Ground-state phase diagram of the lattice gas on the star lattice

The infinite star lattice has sites (0,−5), (−5,0), (5,0), (3,1), (1,3), (0,5), repeated with periods (4,4) and (−4,8), with metric R² = x² + xy + y². Each site has an occupation n = 0 or 1, and H = Σ V nᵢnⱼ + Σ W nᵢnⱼnₖ − Σ μ nᵢ, counting each pair once, with couplings labelled by symmetry class. W acts on every image of the triangle (5,0), (3,1), (1,3) (2 per site).

class | R² | example | pairs per site
1 | 3 | (5,0) to (3,1) | 1
2 | 4 | (3,1) to (1,3) | 1/2

Bound the ground-state energy per site, E₀, for all real V₁, V₂, W and μ.

With spatial averages θ = ⟨n⟩, P = ⟨nᵢnⱼ⟩ and T = ⟨nᵢnⱼnₖ⟩, the energy per site is E = −μθ + V₁P₁ + (1/2)V₂P₂ + 2WT. An inequality that holds in every state of a small cluster can be averaged over all the cluster's symmetry images. That makes it a linear constraint on these moments in any configuration, periodic or not. Below, a, b, c, … are the values on a cluster's sites, in order, and brackets give the classes of their pairs.

On the pair a (3,1), b (1,3) [in class 2], L₁ = ⟨(1−a)(1−b)⟩ = 1 − 2θ + P₂ ≥ 0.
On (5,0), (3,1) [in class 1], L₂ = ⟨(1−a)(1−b)⟩ = 1 − 2θ + P₁ ≥ 0.
On the triangle a (5,0), b (3,1), c (1,3) [bc in class 2; abc in T], L₃ = ⟨bc(1−a)⟩ = P₂ − T ≥ 0.
On (5,0), (3,1), (1,3) [ab in class 1; abc in T], L₄ = ⟨ab(1−c)⟩ = P₁ − T ≥ 0.
On (5,0), (3,1), (1,3) [ab in class 1; bc in 2; abc in T], L₅ = ⟨b(1−a)(1−c)⟩ = θ − P₁ − P₂ + T ≥ 0.
On (4,−1), (5,0), (3,1) [all pairs in class 1], the integer N = a+b+c has ⟨N⟩ = 3θ and ⟨N²⟩ = 3θ + 6P₁, so (N−1)(N−2) ≥ 0 gives L₆ = 1 − 3θ + 3P₁ ≥ 0.
On a (4,−1), b (5,0), c (3,1), d (1,3) [ab in 1; cd in 2; acd, bcd in T], L₇ = ⟨abcd + (1−a)(1−b)(1−d) + d(1−a)(1−b)(1−c)⟩ = 1 − 2θ + P₁ − P₂ + 2T ≥ 0.
On a (4,−1), b (5,0), c (3,1), d (1,3) [ab, ac, bc in 1; cd in 2; acd, bcd in T], L₈ = ⟨abc(1−d) + d(1−a)(1−b) + (1−a)(1−b)(1−c)(1−d)⟩ = 1 − 3θ + 3P₁ + P₂ − 2T ≥ 0.

These, with the obvious T ≥ 0, enclose a polytope with 11 vertices. As E is linear, its least value at a vertex bounds E₀ from below.

vertex | k with Lₖ = 0 | θ | P₁ | P₂ | T | E
I | 1, 2, 3, 4, 5, 8 | 1 | 1 | 1 | 1 | (2V₁ + V₂ + 4W − 2μ)/2
II | 2, 4, 5, 6, 7, 8 | 2/3 | 1/3 | 2/3 | 1/3 | (V₁ + V₂ + 2W − 2μ)/3
III | 1, 2, 6, 7, 8 | 2/3 | 1/3 | 1/3 | 1/6 | (2V₁ + V₂ + 2W − 4μ)/6
IV | 1, 3, 5 | 1/2 | 1/2 | 0 | 0 | (V₁ − μ)/2
V | 1, 3, 6, 8 | 1/2 | 1/6 | 0 | 0 | (V₁ − 3μ)/6
VI | 4, 5, 6, 7 | 1/3 | 0 | 1/3 | 0 | (V₂ − 2μ)/6
VII | 3, 4, 6, 8 | 1/3 | 0 | 0 | 0 | −μ/3
VIII | 3, 4, 5 | 0 | 0 | 0 | 0 | 0
IX | 1, 6, 7 | 5/9 | 2/9 | 1/9 | 0 | (4V₁ + V₂ − 10μ)/18
X | 1, 2, 5, 7 | 3/4 | 1/2 | 1/2 | 1/4 | (2V₁ + V₂ + 2W − 3μ)/4
XI | 1, 5, 7 | 3/5 | 2/5 | 1/5 | 0 | (4V₁ + V₂ − 6μ)/10

Periodic structures realize these:
I: the full lattice.
II: vacancies only where y ≡ 0 mod 2 (6-site cell).
III: vacancies only where x ≡ 3 mod 4 (6-site cell).
IV: particles only where x − y ≡ 2 mod 3 (6-site cell).
V: particles only where x + 2y ≡ 1, 2 mod 6 (6-site cell).
VI: particles only where x + y ≡ 0 mod 2 (6-site cell).
VII: particles only where x + y ≡ 3 mod 4 (6-site cell).
VIII: the empty lattice.
IX: vacancies only at (3,−4), (−1,−3), (4,−3), (7,0), (3,1), (−4,3), (−3,4), (0,5), with periods (12,0), (0,12) (18-site cell).
X: vacancies only at (−1,−3), (4,−3), (7,0), (−4,3), (1,3), (1,8), with periods (8,8), (−8,16) (24-site cell).

No structure was found for XI, so the bounds do not meet everywhere. At μ = 1, V₁ = 0, V₂ = 0, W = 1, for example, XI and IX give −3/5 ≤ E₀ ≤ −5/9, a gap of 2.9% of the range of the realized vertices' energies, −5/9 to 1. A structure found away from the vertices narrows this gap. A realized vertex is a ground state wherever no adjacent vertex (in brackets) is lower, for example:
VIII: 2V₁ + V₂ + 4W ≥ 2μ (I), V₁ ≥ μ (IV), V₂ ≥ 2μ (VI), μ ≤ 0 (VII).
IX: V₁ + V₂ + 3W ≥ μ (III), μ ≥ V₁ + V₂ (V), V₂ + 2μ ≥ 2V₁ (VI), 4V₁ + V₂ ≥ μ (XI).
X: 2V₁ + V₂ + 6W ≥ μ (I), V₂ + 2W + μ ≥ 2V₁ (II), μ ≥ 2V₁ + V₂ + 2W (III), 3μ ≥ 2V₁ + 3V₂ + 10W (XI).

The last table starts from the box in which each moment has its own range, and admits the Lₖ by cluster size. It counts the region's vertices and those that a structure realizes. The searches whose results were kept took 0.03 s, with candidate clusters and inequalities already listed.

inequalities | vertices | realized | relative volume
none | 16 | 2 | 188
up to 2 sites | 16 | 2 | 125
up to 3 sites | 9 | 7 | 1.11
up to 4 sites | 11 | 10 | 1.00